How small can Pd³²⁺ be?

Pd³²⁺ (silicon-like palladium) has 14 electrons and a fixed nucleus, with H = Σᵢ(−½∇ᵢ² − 46/rᵢ) + W (continuum, nonrelativistic, atomic units), where W sums 1/rᵢⱼ over 91 pairs. What do bounds on energies prove about ⟨Σrᵢ⟩, ⟨Σrᵢ²⟩ and ⟨Σ1/rᵢ²⟩ in an exact ground state, of energy E?

Bounds are rounded outwards (lower ones down, upper ones up), as are the two percentages that pin ⟨Σ1/rᵢ²⟩. The gap and percentages come from the printed numbers.

The Hartree–Fock determinant [Ne] 3s² 3p² ³P gives E ≤ −4145.9. So for an observable A and any number t, a lower bound L on H + tA gives, in the ground state, t⟨A⟩ ≥ L − E ≥ L + 4145.9. Smearing the 14 electrons to Gaussians of width s lowers their repulsion, and their difference from a screening charge (charges q shaped like exp(−r²/a²)) has a positive Coulomb energy. Dropping that square gives Onsager's inequality W ≥ Σᵢu(rᵢ) − D, with u(r) = maxₛ[Σq erf(r/√(a² + s²))/r − 1/(√(2π)s)] and D = ΣΣqq′/√(π(a² + a′²)). That leaves independent electrons, whose lowest levels we add up. At t = 0, (q, a) = (1.9, 0.034), (6.5, 0.1), (5.5, 0.28) gives D ≤ 563.44 (the unrounded sum of self-energies near 42.4, 169, 43.1 and cross terms near 132, 41.8, 136). At a few radii, with one term for each Gaussian and the smeared electron's self-energy last, adding the terms as rounded:

r | best s | u(r) | screened charge 46 − ru
0.02 | 0.023 | 48 + 71 + 22 − 17 = 124 | 43.5
0.05 | 0.032 | 33.1 + 64.9 + 21.8 − 12.5 = 107.3 | 40.6
0.1 | 0.050 | 18.6 + 51.6 + 21.0 − 8.0 = 83.2 | 37.7
0.2 | 0.091 | 9.5 + 31.3 + 18.2 − 4.4 = 54.6 | 35.1
0.5 | 0.23 | 3.79 + 12.94 + 10.44 − 1.73 = 25.44 | 33.3
1 | 0.50 | 1.89 + 6.46 + 5.43 − 0.80 = 12.98 | 33.0

Lower bounds on the filled levels of −½∇² − 46/r + u are 1s² −941.42, 2s² −190.51, 2p⁶ −183.30, 3s² −74.50, 3p² −71.87, so E ≥ −3656.40 − 563.44 ≥ −4219.9. That gap, 74.0 or 1.8% of the upper bound's size, gets divided by t, so t can't be small, while a large t distorts the atom.

The virial theorem puts the kinetic energy at T ≤ 4219.9. Hardy's inequality gives ⟨Σ1/rᵢ²⟩ ≤ 8T ≤ 33760. Filling oscillator shells, 2 × 1.5 + 6 × 2.5 + 6 × 3.5 = 39, gives ⟨Σrᵢ²⟩ ≥ 39²/2T ≥ 0.180. Filling hydrogenic ones gives ⟨Σ1/rᵢ⟩ ≤ 2√((2/2 + 8/8 + 4/18)T) ≤ 194, so ⟨Σrᵢ⟩ ≥ 14²/194 ≥ 1.01. Adding tA to the one-electron potential, and refitting the screening, gives, around the best t:

A | t | L | ⟨A⟩
Σ1/rᵢ² | −0.015 | −4388.6 | ≤ 16180
Σ1/rᵢ² | −0.03 | −4584.6 | ≤ 14624
Σ1/rᵢ² | −0.07 | −5334.8 | ≤ 16985
Σ1/rᵢ² | 0.02 | −4027.1 | ≥ 5940
Σ1/rᵢ² | 0.05 | −3788.9 | ≥ 7140
Σ1/rᵢ² | 0.1 | −3482.8 | ≥ 6631
Σrᵢ | 150 | −3889.5 | ≥ 1.70
Σrᵢ | 300 | −3607.2 | ≥ 1.79
Σrᵢ | 700 | −2919.1 | ≥ 1.75
Σrᵢ² | 300 | −4067.8 | ≥ 0.260
Σrᵢ² | 700 | −3928.4 | ≥ 0.310
Σrᵢ² | 1500 | −3693.5 | ≥ 0.301

With the term 700r², (q, a) = (1.7, 0.032), (5.8, 0.095), (6.5, 0.18) gives D ≤ 659.14 and, per electron, the lower bounds 1s² −930.55, 2s² −168.25, 2p⁶ −164.26, 3d⁴ −21.52, so H + tA ≥ −3269.24 − 659.14 ≥ −3928.4. Hence ⟨Σrᵢ²⟩ ≥ (−3928.4 + 4145.9)/700 ≥ 0.310. Compared with t = 0, this filling has 4 more in 3d, with 2 fewer in 3s and 2 fewer in 3p.

With the term 300r, (q, a) = (1.7, 0.032), (6.5, 0.097), (5.7, 0.19) gives D ≤ 652.81 and, per electron, the lower bounds 1s² −921.95, 2s² −143.33, 2p⁶ −141.67, 3d⁴ 6.56, so H + tA ≥ −2954.34 − 652.81 ≥ −3607.2. Hence ⟨Σrᵢ⟩ ≥ (−3607.2 + 4145.9)/300 ≥ 1.79.

The term −0.03/r² lowers the effective l of s states to √(¼ − 0.06) − ½ = −0.064. Then (q, a) = (1.8, 0.03), (6.6, 0.097), (5.5, 0.27) gives D ≤ 582.86 and, per electron, the lower bounds 1s² −1085.59, 2s² −204.71, 2p⁶ −186.64, 3s² −77.97, 3p² −72.66, so H + tA ≥ −4001.70 − 582.86 ≥ −4584.6. Hence ⟨Σ1/rᵢ²⟩ ≤ (−4584.6 + 4145.9)/(−0.03) ≤ 14624.

For comparison, per electron in the determinant's (not canonical) orbitals:

subshell | ⟨1/r²⟩ | ⟨r⟩ | ⟨r²⟩
1s | 4154 | 0.0331 | 0.00146
2s | 448 | 0.141 | 0.0234
2p | 148 | 0.121 | 0.0177
3s | 110 | 0.344 | 0.134
3p | 36.4 | 0.329 | 0.124
sum over all 14 | 10385 | 2.42 | 0.672

So ⟨Σ1/rᵢ²⟩, of which 1s supplies 80%, is pinned between 68% and 141% of the determinant's value. The bound on ⟨Σrᵢ⟩ reaches 74% (from T alone, 42%), and that on ⟨Σrᵢ²⟩, of which 3s supplies 40%, reaches 46% (from T alone, 27%). Neither gets an upper bound, since for t < 0 the energy is unbounded below.